Two coupled potential curves

(a) A particle on the line with two internal states has H = −d²/dx² + [[V₁, C], [C, V₂]] (ħ²/2m = 1), with V₁ = x² + x, V₂ = x² − x + 2 and C = 5. Enclose its lowest energy E₀.
(b) As in (a), with V₁ = x² + 2x.
(c) As in (a), with V₁ = x² + 4x.

Bounds are rounded outwards (lower ones down, upper ones up). Gaps and percentages come from the rounded numbers as printed.

(a) Each channel obeys −d²/dx² ≥ W′ − W² with a W of its own. So with Uᵢ = Vᵢ + Wᵢ′ − Wᵢ², H ≥ E if U₁ > E and (U₁ − E)(U₂ − E) ≥ C² everywhere.

The uncoupled oscillators' W₁ = x + 1/2 and W₂ = x − 1/2 give the constants 3/4 and 11/4, so E₀ ≥ 7/4 − √(1² + 25) = 7/4 − √26 > −3.3491.

Take W₁ = 19x/20 + 7/40 and W₂ = 19x/20, and E = −127/40. Then
  U₁ − E = 39x²/400 + 267x/400 + 6551/1600 = (39/400)(x + 89/26)² + 307/104
  U₂ − E = 39x²/400 − x + 49/8
  (U₁ − E)(U₂ − E) − C² = 1521x⁴/160000 − 5187x³/160000 + 210489x²/640000 − 19x/3200 + 999/12800 = (1521/160000)x²(x − 133/78)² + (241/800)(x − 19/1928)² + 38507/493568
so E₀ ≥ −127/40 = −3.175.

Upper bound. Put exp(−a(x − bᵢ)²/2) in channel i, with overlap exp(−a(b₁ − b₂)²/4). For a = 1, b₁ = −1/6 and b₂ = 0, the channels' energies are 1/2 + 1/2 − 5/36 = 31/36 and 1/2 + 1/2 + 2 = 3, and their coupling is 5e^(−1/144). So E₀ ≤ 139/72 − √((77/72)² + 25e^(−1/72)) < −3.1487.

So −3.1750 ≤ E₀ ≤ −3.1487, a gap of 2.7% of the height above the lower adiabatic curve's minimum (0.960). Numerically (uncertified) E₀ ≈ −3.14929. On the same scale the lower bounds −3.3491 and −3.1750 miss it by 21% and 2.7%, and the upper by 0.061%.

(b) The uncoupled oscillators' W₁ = x + 1 and W₂ = x − 1/2 give the constants 0 and 11/4, so E₀ ≥ 11/8 − √((11/8)² + 25) = 11/8 − √1721/8 > −3.8107.

Take W₁ = W₂ = 7x/8 + 7/16, and E = −55/16. Then
  U₁ − E = 15x²/64 + 79x/64 + 1055/256 = (15/64)(x + 79/30)² + 599/240
  U₂ − E = 15x²/64 − 113x/64 + 1567/256
  (U₁ − E)(U₂ − E) − C² = 225x⁴/4096 − 255x³/2048 + 1811x²/8192 + 2289x/8192 + 14785/65536 = (x + 1/2)²[(225/4096)(x − 49/30)² + 4915/20992] + (1/164)(x − 37/8)²
so E₀ ≥ −55/16 = −3.4375.

For a = 9/10, b₁ = −3/5 and b₂ = −3/10, the channels' energies are 9/20 + 5/9 − 21/25 = 149/900 and 9/20 + 5/9 + 239/100 = 764/225, and their coupling is 5e^(−81/4000). So E₀ ≤ 641/360 − √((323/200)² + 25e^(−81/2000)) < −3.3785.

So −3.4375 ≤ E₀ ≤ −3.3785, a gap of 6.4% of the height above the lower adiabatic curve's minimum (0.917). Numerically (uncertified) E₀ ≈ −3.38082. On the same scale the lower bounds −3.8107 and −3.4375 miss it by 47% and 6.2%, and the upper by 0.25%.

(c) The uncoupled oscillators' W₁ = x + 2 and W₂ = x − 1/2 give the constants −3 and 11/4, so E₀ ≥ −1/8 − √((23/8)² + 25) = −1/8 − √2129/8 > −5.893.

Take W₁ = W₂ = 3x/4 + 6/5, and E = −26/5. Then
  U₁ − E = 7x²/16 + 11x/5 + 451/100 = (7/16)(x + 88/35)² + 1221/700
  U₂ − E = 7x²/16 − 14x/5 + 651/100
  (U₁ − E)(U₂ − E) − C² = 49x⁴/256 − 21x³/80 − 1071x²/800 + 847x/500 + 43601/10000 = (49/256)(x² − 24x/35 − 4)² + (41/400)(x + 644/205)² + 1466/5125
so E₀ ≥ −26/5 = −5.2.

For a = 1, b₁ = −5/3 and b₂ = −4/3, the channels' energies are 1/2 + 1/2 − 35/9 = −26/9 and 1/2 + 1/2 + 46/9 = 55/9, and their coupling is 5e^(−1/36). So E₀ ≤ 29/18 − √((9/2)² + 25e^(−1/18)) < −5.014.

So −5.200 ≤ E₀ ≤ −5.014, a gap of 21% of the height above the lower adiabatic curve's minimum (0.891). Numerically (uncertified) E₀ ≈ −5.0213. On the same scale the lower bounds −5.893 and −5.200 miss it by 98% and 20%, and the upper by 0.82%.